The Neumann gap of a polyomino of 22 squares

· · · · · A ·
B C D E F G H
· I J K L · ·
M N O P Q · ·
R S T · U V ·

With ∂ψ/∂n = 0 on the boundary of these 22 unit squares, the continuum −∇² has λ₁ = 0. Bound λ₂. Where is its eigenfunction steepest?

Bounds are rounded outwards (lower ones down, upper ones up). Widths come from the printed bounds.

Let m be the mean of ψ on a square. Over adjacent pairs, Σ(m − m′)² ≤ ∫|∇ψ|², and the variance within the squares is at most ∫|∇ψ|²/π². Adding the variances between and within them gives 1/λ₂ ≤ 1/a + 1/π², where a is the gap of the squares' graph Laplacian.

Dropping CI, DJ, FL, NO, OP, PQ, RS and ST leaves a tree. Join every pair of squares by its path. By Cauchy–Schwarz, 22/a is at most the largest total length of the paths through one link.

link | smaller side | sizes | each side's summed distances to it | total length
JK | IJMNORST | 8, 14 | 16, 34 | 8×14 + 14×16 + 8×34 = 608
EK | ABCDEFGH | 8, 14 | 15, 35 | 8×14 + 14×15 + 8×35 = 602
IJ | IMNRS | 5, 17 | 8, 51 | 5×17 + 17×8 + 5×51 = 476
IN | MNRS | 4, 18 | 4, 68 | 4×18 + 18×4 + 4×68 = 416
EF | AFGH | 4, 18 | 5, 55 | 4×18 + 18×5 + 4×55 = 382
KL | LQUV | 4, 18 | 6, 48 | 4×18 + 18×6 + 4×48 = 372
FG | AGH | 3, 19 | 2, 73 | 3×19 + 19×2 + 3×73 = 314
LQ | QUV | 3, 19 | 3, 66 | 3×19 + 19×3 + 3×66 = 312
DE | BCD | 3, 19 | 3, 58 | 3×19 + 19×3 + 3×58 = 288
MN | MR | 2, 20 | 1, 87 | 2×20 + 20×1 + 2×87 = 234
QU | UV | 2, 20 | 1, 85 | 2×20 + 20×1 + 2×85 = 230
CD | BC | 2, 20 | 1, 77 | 2×20 + 20×1 + 2×77 = 214
JO | OT | 2, 20 | 1, 61 | 2×20 + 20×1 + 2×61 = 182
MR | R | 1, 21 | 0, 107 | 21 + 107 = 128
UV | V | 1, 21 | 0, 105 | 21 + 105 = 126
BC | B | 1, 21 | 0, 97 | 21 + 97 = 118
AG | A | 1, 21 | 0, 93 | 21 + 93 = 114
GH | H | 1, 21 | 0, 93 | 21 + 93 = 114
NS | S | 1, 21 | 0, 89 | 21 + 89 = 110
OT | T | 1, 21 | 0, 81 | 21 + 81 = 102
KP | P | 1, 21 | 0, 57 | 21 + 57 = 78

So a ≥ 11/304 and λ₂ ≥ 0.0360. The full Laplacian has the diagonal (1, 1, 3, 3, 3, 3, 3, 1, 3, 4, 4, 3, 2, 4, 4, 3, 3, 2, 3, 2, 2, 1). With 0.159 taken off it, the pivots are 0.841, 0.841, 1.65, 2.24, 2.39, 2.42, 1.24, 0.034, 1.99, 2.19, 1.41, −9.88, 1.84, 2.73, 3.01, 2.43, 2.71, 1.17, 1.10, 0.039, 1.32, 0.083. Only L's is negative, so a > 0.159 and λ₂ ≥ 0.156. From above, try a bilinear ψ with these corner values:

  ·   ·   ·   ·   ·  20  19   ·
 −8  −7  −5   0   6  16  20  22
 −8  −7  −5  −1   5  11  20  22
−12 −10  −7  −2   2   4   ·   ·
−12 −11  −9  −5   2   3   3   ·
−12 −11  −9  −9   3   3   3   ·

Summed from A to V, ∫|∇ψ|² = (52 + 6 + 24 + 124 + 222 + 454 + 316 + 24 + 76 + 136 + 178 + 262 + 16 + 52 + 160 + 204 + 16 + 6 + 24 + 64 + 4 + 0)/6 = 1210/3, ∫ψ² = (12676 + 2028 + 1308 + 334 + 336 + 3472 + 10252 + 15888 + 1930 + 574 + 124 + 1216 + 4564 + 3106 + 1270 + 120 + 280 + 4764 + 3612 + 2332 + 274 + 324)/36 = 17696/9 and ∫ψ = −1/4. Without its mean, ψ gives λ₂ ≤ 0.206. On triangles of diameter h, Crouzeix–Raviart elements with Liu's correction, and conforming linear ones, give these lower and upper bounds:

h | edges | lower | upper | width/upper | time
1 | 147 | 0.171 | 0.206 | 17% | 10 ms
1/2 | 558 | 0.181 | 0.195 | 7.2% | 20 ms
1/4 | 2172 | 0.1848 | 0.1902 | 2.8% | 50 ms
1/8 | 8568 | 0.1864 | 0.1885 | 1.1% | 0.4 s (also bounding λ₃ to λ₆)

As the last mesh also gives λ₃ ≥ 0.285, the level is simple. An accurate trial state spends these percentages of its kinetic energy in each square, uncertified:

 ·  ·  ·  ·  ·  2  ·
<1  2  5 10 20 14  2
 ·  2  5  7  9  ·  ·
 1  3  6  7  2  ·  ·
<1  1  2  · <1 <1  ·

E, F and G take 44% of it, on 14% of the area.